Three qubits on a chain with Heisenberg exchange, and two modes with longitudinal and anisotropic coupling

With Pauli matrices X, Y, Z and untruncated oscillators a and b, in units of a's quantum,
H = 0.5(Z₁ + Z₂ + Z₃) + 0.25(X₁X₂ + Y₁Y₂ + Z₁Z₂ + X₂X₃ + Y₂Y₃ + Z₂Z₃) + a†a + b†b + 0.6(Z₁ − Z₂ + Z₃)(a + a†) + [(0.5(X₁ + X₂ + X₃) + 0.25i(Y₁ + Y₂ + Y₃))b† + h.c.].
Bound the ground energy E from below, by sums of squares and by constraints on the ground state's moments.

Bounds are rounded outwards (lower ones down, upper ones up). Gaps and percentages come from the printed numbers, unless stated otherwise.

H is real and commutes with Z₁Z₂Z₃(−1)^(b†b) and the relabelling (3 → 1, 1 → 3). A Ritz state with up to 20 quanta gives E ≤ −4.4730187, which is S ≈ 2.97 below the uncoupled level at −1.500. Dropping the squares A†A with A = 0.6(Z₁ − Z₂ + Z₃) + a and A†A with A = 0.5(X₁ + X₂ + X₃) + 0.25i(Y₁ + Y₂ + Y₃) + b leaves −2.0175 + 0.75(Z₁ + Z₂ + Z₃) − 0.25(X₁X₂ + X₂X₃) + 0.125(Y₁Y₂ − Y₁Y₃ + Y₂Y₃) + 0.97(Z₁Z₂ + Z₂Z₃) − 0.5X₁X₃ − 0.72Z₁Z₃, so E ≥ −5.4632, a gap of 0.33 S.

Any other squares A†A may be dropped too, if what remains acts on the qubits alone. Letting A combine a, a†, b, b† and qubit operators of the same symmetry gives −4.5534, closing 92% of that gap. Further terms in A, the best pair first, with the runners-up in brackets:
iY₂a and iY₂a†: −4.5235, 95% closed (in their place, the pair with iY₂b would reach about −4.5235 and that with X₂b −4.5400).
X₂a and X₂a†: −4.4919, 98% closed (in their place, the pair with Z₁X₂Z₃a would reach about −4.5087 and that with iZ₁Y₂Z₃a −4.5134).
X₁Z₂X₃b and X₁Z₂X₃b†: −4.4873, 99% closed (in their place, the pair with Z₁Z₂Z₃b would reach about −4.4883 and that with X₁X₃b −4.4884).

Pruned and rounded, such a certificate is H = R + Σ Qᵢⱼvᵢ†vⱼ, with Q positive semidefinite and given by its lower triangle:
v = (Z₁ + Z₃, Z₂, a),
Q = [0.361; −0.36, 0.361; 0.6, −0.6, 1].
v = (X₁ + X₃, i(Y₁ + Y₃), X₂, iY₂, X₁Z₂ + Z₂X₃, i(Y₁Z₂ + Z₂Y₃), b, b†),
Q = [0.309; −0.14, 0.191; 0.247, −0.03, 0.252; 0.148, −0.007, 0.158, 0.101; 0.072, −0.129, −0.005, −0.012, 0.091; −0.134, 0.091, −0.088, −0.05, −0.054, 0.067; 0.343, 0.088, 0.433, 0.282, −0.106, −0.09, 0.854; 0.157, −0.162, 0.067, 0.032, 0.106, −0.09, 0, 0.146].
Expanding reproduces H's terms with oscillators, here up to adjoints and relabelling:
Z₁a: 0.6
Z₂a: −0.6
X₁b: 0.343 + 0.157 = 0.5
iY₁b: −0.088 − 0.162 = −0.25
X₂b: 0.433 + 0.067 = 0.5
iY₂b: −0.282 + 0.032 = −0.25
a†a: 1
b†b: 0.854 + 0.146 = 1
X₁Z₂b: −0.106 + 0.106 = 0
iY₁Z₂b: 0.09 − 0.09 = 0
What remains is R = −2.898 + 0.112(Z₁ + Z₃) + 0.164Z₂ − 0.22(X₁X₂ + X₂X₃) + 0.44(Y₁Y₂ + Y₂Y₃) + 0.444(Z₁Z₂ + Z₂Z₃) − 0.8X₁X₃ − 0.516Y₁Y₃ − 0.722Z₁Z₃ − 0.288X₁Z₂X₃ − 0.364Y₁Z₂Y₃, whose lowest eigenvalue gives E ≥ −4.635. This short version closes 84% of the first gap.

Allowing every A that is linear in the oscillators is the same as minimizing ⟨H⟩ over moments of degree 2 with all ⟨A†A⟩ ≥ 0, and gives −4.473031. An eigenstate also has ⟨[H, O]⟩ = 0, which that optimum violates. Of the most violated cases, these four gain most, with shares from unrounded bounds:
[H, Y₁Y₂Z₃a] = −0.6Y₁Y₂ − 0.6i(X₁Y₂Z₃ − Y₁X₂Z₃) − 0.5i(Y₁X₂a − Y₁X₃a) − i(X₁Y₂Z₃a + Y₁X₂Z₃a) − Y₁Y₂Z₃a − 1.2i(X₁Y₂Z₃a² + X₁Y₂Z₃a†a − Y₁X₂Z₃a² − Y₁X₂Z₃a†a) + 0.5(Y₁Y₂X₃ab − Y₁Y₂X₃b†a) − i(Y₁Y₂Y₃ab + Y₁Y₂Y₃b†a − Y₁Z₂Z₃ab − Y₁Z₂Z₃b†a − Z₁Y₂Z₃ab − Z₁Y₂Z₃b†a) has the mean −9.0e-4. Imposed alone, it closes 1.1% of what is left.
[H, X₁X₂a] = −0.6i(X₁Y₂ − Y₁X₂) − 0.6X₁X₂Z₃ − X₁X₂a + i(X₁Y₂a + Y₁X₂a) + 0.5i(X₁Y₂Z₃a − X₁Z₂Y₃a) − 1.2i(X₁Y₂a² + X₁Y₂a†a − Y₁X₂a² − Y₁X₂a†a) − 0.5(X₁Z₂ab − X₁Z₂b†a + Z₁X₂ab − Z₁X₂b†a) has the mean 7.7e-4. Imposed alone, it closes under 1% of what is left.
[H, Y₁Y₂a] = −0.6i(X₁Y₂ − Y₁X₂) − 0.6Y₁Y₂Z₃ − i(X₁Y₂a + Y₁X₂a) − Y₁Y₂a − 0.5i(Y₁X₂Z₃a − Y₁Z₂X₃a) − 1.2i(X₁Y₂a² + X₁Y₂a†a − Y₁X₂a² − Y₁X₂a†a) + i(Y₁Z₂ab + Y₁Z₂b†a + Z₁Y₂ab + Z₁Y₂b†a) has the mean 7.3e-4. Imposed alone, it closes under 1% of what is left.
[H, X₁X₂Z₃a] = −0.6X₁X₂ − 0.6i(X₁Y₂Z₃ − Y₁X₂Z₃) + 0.5i(X₁Y₂a − X₁Y₃a) − X₁X₂Z₃a + i(X₁Y₂Z₃a + Y₁X₂Z₃a) − 1.2i(X₁Y₂Z₃a² + X₁Y₂Z₃a†a − Y₁X₂Z₃a² − Y₁X₂Z₃a†a) + 0.5(X₁X₂X₃ab − X₁X₂X₃b†a − X₁Z₂Z₃ab + X₁Z₂Z₃b†a − Z₁X₂Z₃ab + Z₁X₂Z₃b†a) − i(X₁X₂Y₃ab + X₁X₂Y₃b†a) has the mean −6.5e-4. Imposed alone, it closes under 1% of what is left.
A ground state has ⟨O†[H, O]⟩ ≥ 0 as well, since O cannot lower its energy. The cases that limit the fourth moments are
O = a²: ⟨1.2(Z₁a†²a − Z₂a†²a + Z₃a†²a) + 2a†²a²⟩ ≤ 0.
O = ab: ⟨0.5(X₁a†b†a + X₂a†b†a + X₃a†b†a) + 0.25i(Y₁a†b†a + Y₂a†b†a + Y₃a†b†a) + 0.6(Z₁a†b†b − Z₂a†b†b + Z₃a†b†b) + 2a†b†ab⟩ ≤ 0.
O = b²: ⟨X₁b†²b + X₂b†²b + X₃b†²b + 0.5i(Y₁b†²b + Y₂b†²b + Y₃b†²b) + 2b†²b²⟩ ≤ 0.

In the table O runs over the products whose commutator fits the degree, and ⟨Oᵢ†[H, Oⱼ]⟩ is a positive matrix. A row keeps the bound from a subset of its constraints if that came out higher.
constraints | moments | lower bound | gap/S | time
degree 2: squares | 161 | −4.473031 | 4.1e-6 | 40 ms
and [H, O] | 161 | −4.4730243 | 1.9e-6 | 40 ms
and O†[H, O] | 161 | −4.4730243* | 1.9e-6 | 0.1 s
degree 4: squares alone | 723 | −4.473031 | 4.1e-6 | 1 s
and O†[H, O] for O = a², ab, b² | 723 | −4.4730219 | 1.1e-6 | 2 s
and [H, O] | 723 | −4.4730200 | 4.4e-7 | 2 s
and O†[H, O] | 723 | −4.4730200* | 4.4e-7 | 20 s
*Proved, but the solver was too inaccurate to tell whether these constraints give more.
Squares of degree 4 alone gain nothing, as their quartic terms cannot cancel. The solver's residuals are bounded with the ground state's ‖aᵏψ‖ ≤ 1.8ᵏ and ‖bᵏψ‖ ≤ 2.25ᵏ, which follow from taking those powers for O.

With ⟨H⟩ held below the Ritz bound, the sixth row encloses these moments of the equal mixture of ground states:
moment | first row's optimum (uncertified) | proved
⟨Z₁⟩ | −0.968 | [−0.9679, −0.9678]
⟨Z₂⟩ | 0.982 | [0.9816, 0.9817]
⟨X₁X₂⟩ | −0.077 | [−0.0767, −0.0766]
⟨Y₁Y₂⟩ | −0.106 | [−0.1064, −0.1062]
⟨Z₁Z₂⟩ | −0.960 | [−0.9597, −0.9596]
⟨Z₁a⟩ | −1.700 | [−1.7000, −1.6999]
⟨Z₂a⟩ | 1.723 | [1.7229, 1.7230]
⟨X₁b⟩ | −0.128 | [−0.1281, −0.1280]
⟨iY₁b⟩ | 0.105 | [0.1051, 0.1052]